A rational local energy for a sextic potential in three dimensions

(a) A particle in three dimensions has H = −∇² + V with V = r⁶ + r⁴/4 + r²/4 (ħ²/2m = 1). E₀ is its lowest energy with angular momentum ℓ = 2. Bound E₀ by Barta's inequality, with a polynomial factor in the positive function, and by a trial state.
(b) As in (a), with V = r⁶ + r⁴/4 + r².
(c) As in (a), with V = r⁶ + r⁴/4 + 2r².

Bounds are rounded outwards (lower ones down, upper ones up). Gaps and percentages come from the rounded numbers as printed.

(a) Writing ψ = r²Yf(r), with Y a spherical harmonic, makes f a radial function in 7 dimensions, with ∇²f = f″ + 6f′/r and weight r⁶.

If f > 0 and U = Hf/f, the energy of any gf is ∫f²(g′² + Ug²) with the same weight, so E₀ ≥ inf U.

Take f = φ = e^(−5r²/4). Then
  f′/φ = −5r/2
  ∇²f/φ = 25r²/4 − 35/2
  U = r⁶ + r⁴/4 − 6r² + 35/2
  U − 665/54 = r⁶ + r⁴/4 − 6r² + 140/27 = (r² − 4/3)²(r² + 35/12) ≥ 0
so E₀ ≥ 665/54 > 12.31.

Take f = (1 + 2r²/3)φ with φ = e^(−5r²/3). Then
  f′/φ = −20r³/9 − 2r
  ∇²f/φ = 200r⁴/27 − 40r²/3 − 14
  U = (2r⁸/3 + 7r⁶/6 − 755r⁴/108 + 163r²/12 + 14)/(1 + 2r²/3)
  (2r² + 3)(U − 103/8) = 2r⁸ + 7r⁶/2 − 755r⁴/36 + 15r² + 27/8 = (r² − 3/2)²(2r⁴ + 19r²/2 + 3/32) + (845/288)(r² − 27/26)² ≥ 0
so E₀ ≥ 103/8 > 12.87.

Take f = (1 + 9r²/10 + r⁴)φ with φ = e^(−9r²/4). Then
  f′/φ = −9r⁵/2 − r³/20 − 27r/10
  ∇²f/φ = 81r⁶/4 − 1971r⁴/40 + 117r²/10 − 189/10
  U = (r¹⁰ + 23r⁸/20 − 751r⁶/40 + 199r⁴/4 − 229r²/20 + 189/10)/(1 + 9r²/10 + r⁴)
  (10r⁴ + 9r² + 10)(U − 549/40) = 10r¹⁰ + 23r⁸/2 − 751r⁶/4 + 1441r⁴/4 − 9521r²/40 + 207/4 = (r² − 11/20)²[10r²(r² − 2)² + (125/2)(r² − 33/20)² + 9r²/40 + 33/50] + 1527r²/16000 + 24987/320000 ≥ 0
so E₀ ≥ 549/40 > 13.72.

Upper bound. The mean energy of any trial state is at least E₀. The state f = e^(−ar²/2) has ⟨rⁿ⁺²⟩/⟨rⁿ⟩ = (n + 7)/(2a), and kinetic energy 7a/2. So ⟨H⟩ = 7a/2 + 693/(8a³) + 63/(16a²) + 7/(8a), which has a minimum near a = 3.02, and a = 3 gives E₀ ≤ 21/2 + 77/24 + 7/16 + 7/24 = 231/16 < 14.44.

A more flexible state does better. Take f = (1 + 8r²/3)φ with φ = e^(−2r²), so that f′/φ = 4r/3 − 32r³/3. Averaging over the normalized φ², ⟨rⁿ⁺²⟩/⟨rⁿ⟩ = (n + 7)/8, so ⟨r²⟩ = 7/8, ⟨r⁴⟩ = 63/64, ⟨r⁶⟩ = 693/512, ⟨r⁸⟩ = 9009/4096 and ⟨r¹⁰⟩ = 135135/32768. Then
  norm = ⟨64r⁴/9 + 16r²/3 + 1⟩ = 7 + 14/3 + 1 = 38/3
  kinetic = ⟨1024r⁶/9 − 256r⁴/9 + 16r²/9⟩ = 154 − 28 + 14/9 = 1148/9
  potential = ⟨64r¹⁰/9 + 64r⁸/9 + 37r⁶/9 + 19r⁴/12 + r²/4⟩ = 15015/512 + 1001/64 + 2849/512 + 399/256 + 7/32 = 13391/256
and E₀ ≤ (1148/9 + 13391/256)/(38/3) < 14.20.

So 13.72 ≤ E₀ ≤ 14.20, a gap of 3.4% of the height above the bottom of the well. Numerically (uncertified) E₀ ≈ 14.122. On the same scale the lower bounds 12.31, 12.87 and 13.72 miss it by 13%, 8.9% and 2.8%, and the upper bounds 14.44 and 14.20 by 2.3% and 0.55%.

(b) Take f = φ = e^(−5r²/4). Then
  f′/φ = −5r/2
  ∇²f/φ = 25r²/4 − 35/2
  U = r⁶ + r⁴/4 − 21r²/4 + 35/2
  U − 66/5 = r⁶ + r⁴/4 − 21r²/4 + 43/10 = (r² − 5/4)²(r² + 11/4) + r²/16 + 1/320 ≥ 0
so E₀ ≥ 66/5 = 13.2.

Take f = (1 + 2r²/3)φ with φ = e^(−5r²/3). Then
  f′/φ = −20r³/9 − 2r
  ∇²f/φ = 200r⁴/27 − 40r²/3 − 14
  U = (2r⁸/3 + 7r⁶/6 − 701r⁴/108 + 43r²/3 + 14)/(1 + 2r²/3)
  (2r² + 3)(U − 83/6) = 2r⁸ + 7r⁶/2 − 701r⁴/36 + 46r²/3 + 1/2 = (r² − 4/3)²(2r⁴ + 53r²/6 + 9/32) + 71r⁴/288 + 41r²/108 ≥ 0
so E₀ ≥ 83/6 > 13.83.

Take f = (1 + 19r²/20 + 17r⁴/20)φ with φ = e^(−9r²/4). Then
  f′/φ = −153r⁵/40 − 7r³/8 − 13r/5
  ∇²f/φ = 1377r⁶/80 − 3051r⁴/80 + 153r²/40 − 91/5
  U = (17r¹⁰/20 + 93r⁸/80 − 121r⁶/8 + 3147r⁴/80 − 113r²/40 + 91/5)/(1 + 19r²/20 + 17r⁴/20)
  (17r⁴ + 19r² + 20)(U − 117/8) = 17r¹⁰ + 93r⁸/4 − 605r⁶/2 + 4305r⁴/8 − 2675r²/8 + 143/2 = (r² − 1/2)²[(r² − 3/2)²(17r² + 4551/92) + (961/23)(r² − 58/31)²] + 4(r² − 163/128)² + 2551/4096 ≥ 0
so E₀ ≥ 117/8 > 14.62.

Upper bound. The state f = e^(−ar²/2) has ⟨rⁿ⁺²⟩/⟨rⁿ⟩ = (n + 7)/(2a), and kinetic energy 7a/2. So ⟨H⟩ = 7a/2 + 693/(8a³) + 63/(16a²) + 7/(2a), which has a minimum near a = 3.09, and a = 3 gives E₀ ≤ 21/2 + 77/24 + 7/16 + 7/6 = 245/16 < 15.32.

A more flexible state does better. Take f = (1 + 4r²/3)φ with φ = e^(−2r²), so that f′/φ = −16r³/3 − 4r/3. Averaging over the normalized φ², ⟨rⁿ⁺²⟩/⟨rⁿ⟩ = (n + 7)/8, so ⟨r²⟩ = 7/8, ⟨r⁴⟩ = 63/64, ⟨r⁶⟩ = 693/512, ⟨r⁸⟩ = 9009/4096 and ⟨r¹⁰⟩ = 135135/32768. Then
  norm = ⟨16r⁴/9 + 8r²/3 + 1⟩ = 7/4 + 7/3 + 1 = 61/12
  kinetic = ⟨256r⁶/9 + 128r⁴/9 + 16r²/9⟩ = 77/2 + 14 + 14/9 = 973/18
  potential = ⟨16r¹⁰/9 + 28r⁸/9 + 31r⁶/9 + 35r⁴/12 + r²⟩ = 15015/2048 + 7007/1024 + 2387/512 + 735/256 + 7/8 = 46249/2048
and E₀ ≤ (973/18 + 46249/2048)/(61/12) < 15.08.

So 14.62 ≤ E₀ ≤ 15.08, a gap of 3.1% of the height above the bottom of the well. Numerically (uncertified) E₀ ≈ 15.019. On the same scale the lower bounds 13.20, 13.83 and 14.62 miss it by 12%, 7.9% and 2.7%, and the upper bounds 15.32 and 15.08 by 2.0% and 0.41%.

(c) Take f = φ = e^(−3r²/2). Then
  f′/φ = −3r
  ∇²f/φ = 9r² − 21
  U = r⁶ + r⁴/4 − 7r² + 21
  U − 115/8 = r⁶ + r⁴/4 − 7r² + 53/8 = (r² − 3/2)²(r² + 9/4) + (r² − 5/4)² ≥ 0
so E₀ ≥ 115/8 > 14.37.

Take f = (1 + 3r²/5)φ with φ = e^(−17r²/10). Then
  f′/φ = −51r³/25 − 11r/5
  ∇²f/φ = 867r⁴/125 − 272r²/25 − 77/5
  U = (3r⁸/5 + 23r⁶/20 − 2743r⁴/500 + 322r²/25 + 77/5)/(1 + 3r²/5)
  (3r² + 5)(U − 91/6) = 3r⁸ + 23r⁶/4 − 2743r⁴/100 + 189r²/10 + 7/6 = (r² − 5/4)²(3r⁴ + 53r²/4 + 56/75) + 313r⁴/1200 + 61r²/960 ≥ 0
so E₀ ≥ 91/6 > 15.16.

Take f = (1 + 4r²/5 + 4r⁴/5)φ with φ = e^(−23r²/10). Then
  f′/φ = −92r⁵/25 − 12r³/25 − 3r
  ∇²f/φ = 2116r⁶/125 − 4784r⁴/125 + 237r²/25 − 21
  U = (4r¹⁰/5 + r⁸ − 1766r⁶/125 + 20061r⁴/500 − 187r²/25 + 21)/(1 + 4r²/5 + 4r⁴/5)
  (4r⁴ + 4r² + 5)(U − 253/16) = 4r¹⁰ + 5r⁸ − 1766r⁶/25 + 3434r⁴/25 − 2013r²/20 + 415/16 = (r² − 3/2)²[4r²(r² − 2/3)² + (67/3)(r² − 7/10)² + 191r²/225 + 737/9750] + (3528/1625)(r² − 61/84)² ≥ 0
so E₀ ≥ 253/16 > 15.81.

Upper bound. The state f = e^(−ar²/2) has ⟨rⁿ⁺²⟩/⟨rⁿ⟩ = (n + 7)/(2a), and kinetic energy 7a/2. So ⟨H⟩ = 7a/2 + 693/(8a³) + 63/(16a²) + 7/a, which has a minimum near a = 3.17, and a = 3 gives E₀ ≤ 21/2 + 77/24 + 7/16 + 7/3 = 791/48 < 16.48.

So 15.81 ≤ E₀ ≤ 16.48, a gap of 4.1% of the height above the bottom of the well. Numerically (uncertified) E₀ ≈ 16.179. On the same scale the lower bounds 14.37, 15.16 and 15.81 miss it by 11%, 6.3% and 2.3%, and the upper by 1.9%.